Two equal rooms joined by two doors

The hard box 0 < x < 22, 0 < y < 10 has a thin hard wall at x = 11, open for 0 < y < 3 and 6 < y < 8. Bound the lowest levels of the continuum −∇².

Bounds, including those on the lowest level's shift, are rounded outwards (lower ones down, upper ones up). Gaps and the shift come from the printed numbers.

Without the wall, the first levels are 73π²/6050 = 0.1191 and 221π²/12100 = 0.18026302. With the doors shut, the first is 221π²/12100 = 0.18026302. At energy E, the mode sin qy with q = mπ/10 has κ = √(q² − E), and with unit value at the wall and zero at both ends, its slope drops there by D = 2κ coth 11κ.

Weinstein's method lowers the levels by relaxing ψ = 0 on the wall to the single condition ∫gψ dy = 0. Take g = 10 on (3, 3.25), 5 on (3.25, 5.75), 12 on (5.75, 6), 10 on (8, 8.25) and 2 on (8.25, 10), so that G = ∫g sin qy dy = [10 cos(3q) − 5 cos(13q/4) + 7 cos(23q/4) − 12 cos(6q) + 10 cos(8q) − 8 cos(33q/4) − 2 cos(10q)]/q. At E = 0.174:

m | κ | D | G | G²/D ≤
1 | 0.274416i | −4.439 | 19.323 | −84.11
2 | 0.46988 | 0.9398 | 0.174 | 0.04
3 | 0.8451 | 1.690 | −5.544 | 18.19
4 | 1.1854 | 2.371 | −8.0635 | 27.43
5 | 1.5144 | 3.029 | 5.238 | 9.06
6 | 1.838 | 3.676 | −2.037 | 1.13
7 | 2.159 | 4.318 | 1.155 | 0.31
8 | 2.4784 | 4.957 | 6.264 | 7.92
9 | 2.7965 | 5.593 | −2.652 | 1.26
10 | 3.114 | 6.228 | −3.556 | 2.04

The later terms add at most 12.61, for a total of at most −4.12. A negative total means that the constraint removes the one level below E, so λ₁ ≥ 0.174. From above, let ψ solve −∇²ψ = Eψ in each room. Across the doors it is piecewise linear, with 0 at the ends and 5 at 1.5, 5 at 2.5, 6 at 6.5, 6 at 7 and 5 at 7.5. Its transform is F = [10/3 sin(3q/2) + 10 sin(5q/2) − 10 sin(3q) − 12 sin(6q) + 12 sin(13q/2) + 2 sin(7q) + 8 sin(15q/2) − 10 sin(8q)]/q². At E = 0.176:

m | κ | D | F | F²D ≤
1 | 0.2780359i | −6.6683 | 11.8610 | −938.1
2 | 0.467744 | 0.9356 | 0.354 | 0.2
3 | 0.8440 | 1.688 | 10.373 | 181.7
4 | 1.18454 | 2.3691 | 10.1964 | 246.4
5 | 1.5137 | 3.027 | −4.400 | 58.7
6 | 1.8377 | 3.675 | 2.226 | 18.3
7 | 2.1587 | 4.317 | −0.292 | 0.4
8 | 2.478 | 4.956 | −5.856 | 170.0
9 | 2.796 | 5.592 | 1.892 | 20.1
10 | 3.1135 | 6.227 | 1.081 | 7.3

The later terms add at most 102.4, for a total of at most −132.6. This has the sign of ∫|∇ψ|² − Eψ², so λ₁ ≤ 0.176. With several functions of each kind the sums become matrices, whose negative eigenvalues count the levels. The first row below starts afresh, with a constant g on each piece of wall and a single hat function in each door, and later rows subdivide these, most finely near the wall's tips. Levels that the first row already fixes to within 0.05% are left out.

functions g, ψ | λ₁ | λ₃ | λ₅ | λ₁'s gap/shift | time
2, 2 | 0.1728 to 0.1765 | 0.392 to 0.409 | 0.439 to 0.468 | 66% | 90 ms
10, 8 | 0.17438 to 0.17501 | 0.3999 to 0.4026 | 0.4621 to 0.4638 | 11% | 0.1 s
19, 16 | 0.17459 to 0.17476 | 0.4008 to 0.4016 | 0.4627 to 0.4632 | 3.0% | 0.2 s
38, 34 | 0.174666 to 0.174681 | 0.4011 to 0.4012 | 0.4629 to 0.4630 | 0.27% | 0.3 s

The shift of λ₁ from the shut room is 0.005582 to 0.005598, and the table divides by the first. This shift is also the splitting from the lowest odd state, since that ignores the doors.